Consistent marginals for the spin-5/2 XYZ chain with a field along z

Each site n ∈ ℤ has a spin Sₙ of length 5/2 (ħ = 1), and

H = Σₙ [−SˣₙSˣₙ₊₁ − 0.75 SʸₙSʸₙ₊₁ + 0.5 SᶻₙSᶻₙ₊₁ − 2.5 Sᶻₙ].

Bound the ground-state energy per site, e, by requiring a cluster's density matrix to look translation invariant.

Gaps and percentages come from the printed, rounded numbers, unless stated otherwise.

On S₁S₂S₃, sharing each term equally among its copies gives

K = −(1/2) (Sˣ₁Sˣ₂ + Sˣ₂Sˣ₃) − (3/8) (Sʸ₁Sʸ₂ + Sʸ₂Sʸ₃) + (1/4) (Sᶻ₁Sᶻ₂ + Sᶻ₂Sᶻ₃) − (5/6) (Sᶻ₁ + Sᶻ₂ + Sᶻ₃),

whose translates add up to H. The sectors of K begin at −7.899 for even parity of the number of steps down from all spins up and −7.922 for odd. So e ≥ −7.922 (bounds are verified and rounded outwards). Averaged over translations, the true state has the same reduced density matrix (marginal) on S₁S₂ and S₂S₃, and minimizing ⟨K⟩ under that condition raises the bound to −7.568. To see what matters, each row below requires one more operator to have the same mean on all its copies in the cluster. Each was picked for its gain and simplicity, from up to 13 tried at that step.

operator | copies' means in the previous optimal density matrix | e ≥ | part of the full gain so far | lost if only this row is dropped (from unrounded values)
Sᶻₙ | 1.33, −0.06, 1.33 | −7.623 | 84% | 43%
(Sˣₙ)² | 5.46, 5.25, 5.46 | −7.588 | 94% | 12%
(Sᶻₙ)² | 1.61, 1.83, 1.61 | −7.574 | 98% | 4%

The multipliers of these conditions add terms that cancel between translates. Rounded, they give the certificate

K′ = −0.5 Sˣ₁Sˣ₂ − 0.5 Sˣ₂Sˣ₃ − 0.375 Sʸ₁Sʸ₂ − 0.375 Sʸ₂Sʸ₃ + 0.25 Sᶻ₁Sᶻ₂ + 0.25 Sᶻ₂Sᶻ₃ − 0.35 Sᶻ₁ − 1.8 Sᶻ₂ − 0.35 Sᶻ₃ + 0.15 (Sˣ₁)² − 0.3 (Sˣ₂)² + 0.15 (Sˣ₃)² − 0.05 (Sᶻ₁)² + 0.1 (Sᶻ₂)² − 0.05 (Sᶻ₃)².

The sectors of K′ begin at −7.5783 for even parity and −7.5773 for odd. So e ≥ −7.579. The last row's −7.574 uses the multipliers before rounding, and the full −7.568 uses all the conditions, in separate certificates.

Matrix-product states of bond dimension χ give e ≤ −7.507 (χ = 2) and −7.517 (χ = 4 to 32). The best product state found has −7.292, so the correlation energy is about 0.225. The table's three lower bounds impose no condition, equal means for the terms of H, and equal marginals. The gap from the third to −7.517 is given relative to the correlation energy.

cluster | states | no condition | terms of H | marginals | gap | time
S₁S₂ | 36 | −7.846 | −7.846 | −7.846 | 146% | 0.3 s
S₁S₂S₃ | 216 | −7.922 | −7.623 | −7.568 | 23% | 0.2 s

Hence −7.568 ≤ e ≤ −7.517. The lower bound comes from the marginals on S₁S₂S₃, by a separate certificate that is not printed. On S₁S₂S₃, operators outside H close 52% of the gap left at −7.623.

uncertified mean | optimum on 3 spins | trial state
SˣₙSˣₙ₊₁ | 5.118 | 5.315
SʸₙSʸₙ₊₁ | 0.807 | 0.503
SᶻₙSᶻₙ₊₁ | 0.244 | 0.256
Sᶻₙ | 0.786 | 0.781
(Sˣₙ)² | 5.334 | 5.516
(Sᶻₙ)² | 1.739 | 1.758

The optimum has entropy under 0.01 bits on S₁S₂S₃ but 1.50 on S₁S₂, a drop that no translation-invariant state can have.

With coefficient g on O = Sᶻₙ, equal marginals within S₁S₂S₃ and freshly optimized trial states with χ ≤ 16 give:

g | e ≥ | e ≤ | product state | gap | ⟨O⟩ at the optimum | in the trial state
−0.625 | −6.649 | −6.607 | −6.315 | 14% | 0.190 | 0.193
−1.25 | −6.831 | −6.788 | −6.510 | 15% | 0.403 | 0.387
−2.5 | −7.568 | −7.517 | −7.292 | 23% | 0.786 | 0.781
−3.75 | −8.797 | −8.747 | −8.594 | 33% | 1.168 | 1.188
−5 | −10.530 | −10.492 | −10.417 | 51% | 1.637 | 1.607